Entropy of a five-state model with exclusions on the square lattice

Each site of the infinite square lattice is in one of the states a, b, c, d, e. Nearest neighbours may not form the pairs ae, bd, be, cc, cd or de, in either order. All allowed configurations have weight 1. Bound κ = lim Z^(1/N), where Z sums these weights on a rectangle of N sites with free boundaries. The entropy per site is ln κ.

Bounds are rounded outwards (lower ones down, upper ones up), and the gaps between them come from the printed numbers.

Let λₙ and μₙ be the growth factors of Z per row on an open strip and on a cylinder, with rows of n sites. Building Z column by column instead uses a matrix S that is symmetric, because the weights are mirror symmetric. Rayleigh's principle for S, with half of a strip as trial vector, gives κ^(n−m) ≥ λₙ/λₘ for odd m < n, and tr Sⁿ gives κⁿ ≤ μₙ for even n (Calkin–Wilf).

Each growth factor is the top eigenvalue of a transfer matrix T. Rows equivalent under spatial symmetry form one class. Entry (i, j) sums the weights of all rows of class j that can follow one of class i. Rows that are forbidden, or that nothing can follow, are left out.

Strip of 1, on a, b, c, d, e: T = [1 1 1 1 0; 1 1 1 0 0; 1 1 0 0 1; 1 0 0 1 0; 0 0 1 0 1] has the characteristic factor x⁴ − 3x³ − 2x² + 5x + 2, so λ₁ ≈ 3.0472.
Strip of 2, on aa, ab, ac, ad, bb, bc, ce, dd, ee: T = [1 2 2 2 1 2 0 1 0; 1 2 2 1 1 2 0 0 0; 1 2 1 1 1 1 1 0 0; 1 1 1 2 0 0 0 1 0; 1 2 2 0 1 2 0 0 0; 1 2 1 0 1 1 1 0 0; 0 0 1 0 0 1 1 0 1; 1 0 0 2 0 0 0 1 0; 0 0 0 0 0 0 2 0 1] maps (279, 250, 207, 142, 232, 189, 61, 83, 18) to (2170, 1945, 1610, 1103, 1803, 1468, 475, 646, 140), so 1468/189 ≤ λ₂ ≤ 475/61. Numerically, λ₂ ≈ 7.7754. Closing it changes nothing, so μ₂ = λ₂.
Cylinder of 3, on aaa, aab, aac, aad, abb, abc, add, bbb, bbc, cee, ddd, eee: T = [1 3 3 3 3 6 3 1 3 0 1 0; 1 3 3 2 3 6 1 1 3 0 0 0; 1 3 2 2 3 4 1 1 2 0 0 0; 1 2 2 3 1 2 3 0 0 0 1 0; 1 3 3 1 3 6 0 1 3 0 0 0; 1 3 2 1 3 4 0 1 2 0 0 0; 1 1 1 3 0 0 3 0 0 0 1 0; 1 3 3 0 3 6 0 1 3 0 0 0; 1 3 2 0 3 4 0 1 2 0 0 0; 0 0 0 0 0 0 0 0 0 2 0 1; 1 0 0 3 0 0 3 0 0 0 1 0; 0 0 0 0 0 0 0 0 0 3 0 1] has the characteristic factor x⁸ − 23x⁷ + 60x⁶ + 369x⁵ + 186x⁴ − 383x³ − 242x² + 58x + 34, so μ₃ ≈ 18.715.

Each eigenvalue lies between a Rayleigh quotient and the largest ratio (Tv)ᵢ/vᵢ of a positive vector (Collatz–Wielandt), and what follows uses those enclosures unrounded, or the exact values. The table takes the best m, and gives the least gap so far in ln κ over the entropy, Δ ≈ 0.979 per site. The times at n = 3 and 5 include finding μₙ.
n | m | κ ≥ | κ ≤ | gap/Δ | time
2 | 1 | 2.5516 | 2.7885 | 9.1% | <0.01 s
3 | 1 | 2.5997 | – | 7.2% | 0.01 s
4 | 3 | 2.6580 | 2.6655 | 0.29% | 0.02 s
5 | 3 | 2.6591 | – | 0.25% | 0.06 s
6 | 5 | 2.66086 | 2.66135 | 0.019% | 0.5 s
7 | 5 | 2.66094 | – | 0.016% | 0.5 s
8 | 7 | 2.661070 | 2.661111 | 0.0016% | 19 s

Parity matters here: μ₃^(1/3) = 2.6550 is below κ. The trial vector may also weight the states a, b, c, d, e along each side of the strip: (4, 4, 3, 2, 1) lifts √(λ₃/λ₁) from 2.5997 to 2.6598, and (4, 4, 3, 2, 1) lifts √(λ₅/λ₃) from 2.659183 to 2.661077.

Altogether 2.661077 ≤ κ ≤ 2.661111, so 0.978730 ≤ ln κ ≤ 0.978744. With activities exp(∓0.01) for state a, μ₈ gives κ ≤ 2.649478 and κ ≤ 2.672866. By convexity, with κ ≥ 2.661077, its share ρ of the sites obeys 0.4368 ≤ ρ ≤ 0.4421.